Local energies of the spin-(1, ½, ½) Ising period-three chain with single-ion anisotropy and a field along x

Each cell n ∈ ℤ has spins aₙ, bₙ and cₙ of lengths 1, ½ and ½ (ħ = 1), and

H = Σₙ [aᶻₙbᶻₙ − 0.75 (bᶻₙcᶻₙ + aˣₙ + bˣₙ + cˣₙ) − 0.25 cᶻₙaᶻₙ₊₁ + 0.25 (aᶻₙ)²].

Bound the ground-state energy per cell, e, by Barta's inequality with Jastrow functions.

Bounds are rounded outwards (lower ones down, upper ones and ⟨H⟩ up), but values after ≈ are rounded to the nearest. Gaps come from the printed bounds.

No off-diagonal element in the z basis is positive. The ground state is then nonnegative, so for any ψ > 0, e is an average of the local energy Hψ/ψ per cell over configurations, and at least its minimum. For spins of length s and z component m, put ψ = φ Π √binomial(2s, s + m). A step from m to m ± 1 then contributes s ∓ m in place of a square root. A pattern lists the sites in the order a₁, b₁, c₁, a₂, … and repeats. In patterns, +, 0 and − are m = 1, 0 and −1.

For φ = 1 the local energy is −1.0625 on +↑↑, −0.4375 on +↑↓, −1.6875 on +↓↑, −1.8125 on +↓↓ and −2.0625 on +↓↓−↑↑, and a search of all patterns finds nothing lower than −2.0625.

For φ = Πₙ u^((aᶻₙ)²), lowering aᶻₙ multiplies φ by u^(−2aᶻₙ + 1); lowering bᶻₙ, by 1; lowering cᶻₙ, by 1 (with the values before the move).

pattern | local energy | at u = 9/7
+↑↑ | −0.3125 − 0.75u⁻¹ | −0.8958
+↑↓ | 0.3125 − 0.75u⁻¹ | −0.2708
+↓↑ | −0.9375 − 0.75u⁻¹ | −1.5208
+↓↓ | −1.0625 − 0.75u⁻¹ | −1.6458
0↑↑ | −0.9375 − 0.75u | −1.9018
+↓↓−↑↑ | −1.3125 − 0.75u⁻¹ | −1.8958

Each piece of the local energy depends on at most two consecutive spins, so a configuration is a path through overlapping words, and the lowest is a cycle. The table shows a few, including the lowest from a search of them all, the pattern 0↑↑, so e ≥ −213/112 ≈ −1.9018.

For φ = Πₙ u^((aᶻₙ)²) v^(2 aᶻₙbᶻₙ) w^(2 bᶻₙcᶻₙ) t^(2 cᶻₙaᶻₙ₊₁), lowering aᶻₙ multiplies φ by u^(−2aᶻₙ + 1) v^(−2bᶻₙ) t^(−2cᶻₙ₋₁); lowering bᶻₙ, by v^(−2aᶻₙ) w^(−2cᶻₙ); lowering cᶻₙ, by w^(−2bᶻₙ) t^(−2aᶻₙ₊₁).

pattern | local energy | at u = 14/15, v = 3/4, w = 14/11, t = 12/11
+↑↑ | 0.4375 − 0.75u⁻¹v⁻¹t⁻¹ − 0.375(v⁻²w⁻¹ + w⁻¹t⁻²) | −1.3160
+↑↓ | 1.0625 − 0.75u⁻¹v⁻¹t − 0.375(v⁻²w + wt²) | −1.5228
+↓↑ | −0.1875 − 0.75u⁻¹vt⁻¹ − 0.375(wt⁻² + v²w) | −1.4095
+↓↓ | −0.3125 − 0.75u⁻¹vt − 0.375(w⁻¹t² + v²w⁻¹) | −1.4864
+↓↓−↑↑ | −0.5625 − 0.75u⁻¹vt⁻¹ − 0.375(w⁻¹t⁻² + v²w⁻¹) | −1.5283
0↑↑0↓↓ | −0.1875 − 0.75w⁻¹ − 0.375(uv⁻¹t + uvt⁻¹) | −1.5265
0↓↑−↑↑ | −0.0625 − 0.375u⁻¹vt − 0.1875(w⁻¹ + w + wt² + v²w⁻¹ + uv⁻¹t + uvt⁻¹) | −1.5189

With words of three spins, the search finds no cycle below the pattern +↓↓−↑↑, so e ≥ −1027/672 ≈ −1.5283.

A matrix-product state of bond dimension 16 gives e ≤ −1.48065. Each row below optimizes one factor for every product of z components of its type and of even degree. Distances count places in the order above. The factors printed above were simplified, so a row of the same type can do better. A gap is the distance to −1.48065 as a fraction of that bound's depth below the infinite-temperature energy of 1/6.

products | factors | e ≥ | gap | some lowest patterns | ⟨H⟩ in ψ | time
one site | 1 | −1.899 | 25% | 0↓↓, +↓↓−↑↑ | −1.322 | 0.01 s
pairs, distance ≤ 1 | 4 | −1.525 | 2.7% | 0↓↑, −↓↑, +↓↓−↑↑ | −1.4785 | 0.02 s
pairs, distance ≤ 2 | 7 | −1.497 | 0.99% | +↑↓−↓↑, +↓↑−↑↓, +↓↓−↑↑ | −1.48030 | 0.08 s
pairs, distance ≤ 3 | 10 | −1.4888 | 0.49% | +↑↓, 0↓↓, −↑↑ | −1.48052 | 0.07 s
pairs, distance ≤ 4 | 13 | −1.4872 | 0.40% | +↓↑, 0↓↓, −↑↑ | −1.48052 | 0.2 s
pairs, distance ≤ 5 | 16 | −1.4869 | 0.38% | +↓↑, −↑↑, −↑↓ | not computed | 0.8 s
degree ≤ 4, distance ≤ 2 | 10 | −1.493 | 0.75% | +↑↑−↓↓, +↑↓−↓↑, +↓↑−↑↓ | −1.48049 | 0.1 s
degree ≤ 4, distance ≤ 3 | 23 | −1.4837 | 0.19% | +↓↓0↑↑, +↓↓−↑↑, 0↑↑0↓↓ | −1.48063 | 0.3 s

So local energies and that state give −1.4837 ≤ e ≤ −1.48065. The lower bound comes from the optimized factors of the row “degree ≤ 4, distance ≤ 3”, by a separate certificate that is not printed. For comparison, locally translation-invariant density matrices on six spins give e ≥ −1.48101 (0.3 s), a gap of 0.00036, which is 8.5 times narrower than the 0.00305 of local energies. Altogether, with those density matrices, −1.48101 ≤ e ≤ −1.48065.